Free energy of the Ising antiferromagnet in a field on the martini lattice with two types of bond

The infinite martini lattice has sites A, B, C and D in each cell (x,y). With a bare letter meaning cell 0, the bonds of type 1 are the translates of A–B, A–C and B–C; those of type 2 are the translates of A–D(0,−1), B–D(−1,0) and C–D. Each site has a spin + or −, and δᵢⱼ is 1 for equal spins and 0 otherwise, while uᵢ is 1 for + and 0 for −. The Boltzmann weight has a factor (2/3)^δᵢⱼ for each bond of type 1, (1/2)^δᵢⱼ for each bond of type 2 and 3^uᵢ for each site. Up to a shift of the energy's zero, that is H = −ΣJσᵢσⱼ − hΣσᵢ with βJ₁ = −0.203, βJ₂ = −0.347 and βh = 0.549. Z sums these weights on a box of N sites with free boundaries. Bound p = lim (ln Z)/N, which is −βf per site.

Bounds are rounded outwards (lower ones down, upper ones up). Gaps and percentages come from the printed numbers.

Give the states +, − independent probabilities (2/3, 1/3) on A, B and C; (3/5, 2/5) on D. By Gibbs–Bogoliubov, p is at least any state's entropy plus its mean log weight, here 0.64564 + (5/12) ln(2/3) + (2/5) ln(1/2) + (13/20) ln 3, so p ≥ 0.9135.

Order the sites by y, then x, then letter, and write the weight as a product of one factor W per site, which depends on that site and on a few earlier ones, its shield. Summing over the last site turns its W into a number R(shield), and so on backwards, so each site multiplies Z by between min R and max R. Moving a positive factor from some sites in one W to their translates in another leaves p unchanged, and can make R more even. Each site is numbered 0, and its shield 1, 2, … is the first k of its list, but always includes those before the semicolon, with which it interacts.
A: D(0,−1); D(−1,0), D(1,−1), D(2,−1), D(3,−1), D(−2,0), D(4,−1)
B: A, D(−1,0); D(1,−1), D(2,−1), D(3,−1), D(−2,0), D(4,−1)
C: B, A; D(1,−1), D(−1,0), D(2,−1), D(3,−1), D(−2,0)
D: C; D(1,−1), D(−1,0), D(2,−1), D(3,−1), D(−2,0), D(4,−1)

With nothing moved, only the sites that interact with site 0 matter.
A: W = (1/2)^δ₀₁ · 3^u₀, so R(+) = 3/2 + 1 = 5/2, R(−) = 3 + 1/2 = 7/2.
B: W = (2/3)^δ₀₁ · (1/2)^δ₀₂ · 3^u₀, so R(++) = 2, R(+−) = 2 + 1/2 = 5/2, R(−+) = 3/2 + 2/3 = 13/6, R(−−) = 3 + 1/3 = 10/3.
C: W = (2/3)^(δ₀₁ + δ₀₂) · 3^u₀, so R(++) = 4/3 + 1 = 7/3, R(+−) = R(−+) = 2 + 2/3 = 8/3, R(−−) = 3 + 4/9 = 31/9.
D: W = (1/2)^δ₀₁ · 3^u₀, so R(+) = 3/2 + 1 = 5/2, R(−) = 3 + 1/2 = 7/2.
Hence 5/2 × 2 × 7/3 × 5/2 ≤ e^(4p) ≤ 7/2 × 10/3 × 31/9 × 7/2, and 0.843 ≤ p ≤ 1.237.

At k = 1, move factors from 1,2 of C to 0,1 of B; 1 of A to 0 of D; 1 of B to 0 of A; 2 of B to 0 of D; 2 of C to 0 of A; 1 of C to 0 of B and 1 of D to 0 of C.
A: W = (1/2)^δ₀₁ · 3^u₀ · (9/7)^u₁ · (7/8)^u₀ · (11/13)^u₀, so R(+) = 1.428 + 1.286 = 2.714, R(−) = 2.221 + 0.500 = 2.721.
B: W = (2/3)^δ₀₁ · (1/2)^δ₀₂ · 3^u₀ · (15/14)^δ₀₁ · (8/7)^u₁ · (4/3)^u₂ · (11/13)^u₀, so R(++) = 1.381 + 1.524 = 2.905, R(+−) = 2.0722 + 0.5714 ≈ 2.644, R(−+) = 1.6923 + 0.9524 ≈ 2.645, R(−−) = 2.5385 + 0.3571 ≈ 2.896.
C: W = (2/3)^(δ₀₁ + δ₀₂) · 3^u₀ · (14/15)^δ₁₂ · (13/11)^(u₁ + u₂) · (5/6)^u₀, so R(++) = 1.448 + 1.304 = 2.752, R(+−) = R(−+) = 1.970 + 0.788 = 2.758, R(−−) = 2.333 + 0.415 = 2.748.
D: W = (1/2)^δ₀₁ · 3^u₀ · (7/9)^u₀ · (3/4)^u₀ · (6/5)^u₁, and R = 21/20 + 6/5 = 9/4 always.
Hence, rounding outwards, 2.713 × 2.643 × 2.748 × 9/4 ≤ e^(4p) ≤ 2.722 × 2.906 × 2.758 × 9/4, and 0.947 ≤ p ≤ 0.974.

At k = 2, move factors from 1,2 of B to 0,2 of A; 1,2 of C to 0,1 of B; 1 of A to 0 of D; 1 of B to 0 of A; 2 of B to 0 of D; 2 of C to 0 of A; 1 of C to 0 of B and 1 of D to 0 of C.
A: W = (1/2)^δ₀₁ · 3^u₀ · (45/41)^δ₀₂ · (32/25)^u₁ · (7/8)^u₀ · (50/59)^u₀, so R(++) = 1.563 + 1.280 = 2.843, R(+−) = 1.424 + 1.405 = 2.829, R(−+) = 2.442 + 0.500 = 2.942, R(−−) = 2.2246 + 0.5488 ≈ 2.773.
B: W = (2/3)^δ₀₁ · (1/2)^δ₀₂ · 3^u₀ · (41/45)^δ₁₂ · (31/29)^δ₀₁ · (8/7)^u₁ · (117/88)^u₂ · (50/59)^u₀, so R(++) = 1.2541 + 1.3844 ≈ 2.639, R(+−) = 2.071 + 0.571 = 2.642, R(−+) = 1.6901 + 0.9475 ≈ 2.638, R(−−) = 2.316 + 0.325 = 2.641.
C: W = (2/3)^(δ₀₁ + δ₀₂) · 3^u₀ · (29/31)^δ₁₂ · (59/50)^(u₁ + u₂) · (69/83)^u₀, so R(++) = 1.4438 + 1.3026 ≈ 2.746, R(+−) = R(−+) = 1.962 + 0.787 = 2.749, R(−−) = 2.333 + 0.416 = 2.749.
D: W = (1/2)^δ₀₁ · 3^u₀ · (25/32)^u₀ · (88/117)^u₀ · (83/69)^u₁, so R(++) = R(+−) = 1.060 + 1.203 = 2.263, R(−+) = R(−−) = 1.763 + 0.500 = 2.263.
Hence, rounding outwards, 2.773 × 2.637 × 2.746 × 2.262 ≤ e^(4p) ≤ 2.942 × 2.643 × 2.749 × 2.264, and 0.953 ≤ p ≤ 0.970.

Next, arbitrary moved factors are optimized for each side separately, the lower one by a local search. The upper bound is then the Markov entropy decomposition, which replaces the entropy per site by that of a site given its shield. Gaps are relative to Δ = p − 0.8305, the gain over uniformly random states, which is 0.131 at the midpoint of the best bounds.
k | shield states | p ≥ | p ≤ | gap/Δ | time
1 | 12 | 0.954 | 0.972 | 14% | 0.2 s
2 | 16 | 0.9608 | 0.9623 | 1.1% | 0.2 s
3 | 32 | 0.961395 | 0.961473 | 0.060% | 0.2 s
4 | 64 | 0.961418 | 0.961438 | 0.015% | 0.2 s
5 | 128 | 0.9614285 | 0.9614297 | 0.00092% | 0.3 s
6 | 256 | 0.96142904 | 0.96142932 | 0.00021% | 0.5 s
7 | 512 | 0.961429152 | 0.961429166 | 1.1×10⁻⁵% | 0.4 s

The Bethe approximation, 0.9628, lies 1.0% of Δ above the best upper bound. At k = 7, the upper bound is 1.237 with nothing moved, 0.9822 with one-site factors, 0.9614458 with pairs, 0.961429184 with triples and 0.961429166 with four-site factors, as with all factors.

The local distribution that attains the k = 7 upper bound has, uncertified, ⟨δᵢⱼ⟩ = 0.479 on type 1, ⟨δᵢⱼ⟩ = 0.384 on type 2 and ⟨uᵢ⟩ = 0.633, against 0.556, 0.533 and 0.650 in the product state. With the weight 3^(uᵢ) changed to w^(uᵢ), the bounds on p are these.
w | product state ≥ | k = 7 ≥ | k = 7 ≤
3/2 | 0.495 | 0.55139885 | 0.55139890
2 | 0.660 | 0.71450549 | 0.71450553
5/2 | 0.797 | 0.84793910 | 0.84793913
3 | 0.913 | 0.96142915 | 0.96142917
4 | 1.105 | 1.14862311 | 1.14862313
5 | 1.261 | 1.30061101 | 1.30061102
8 | 1.610 | 1.63980739 | 1.63980740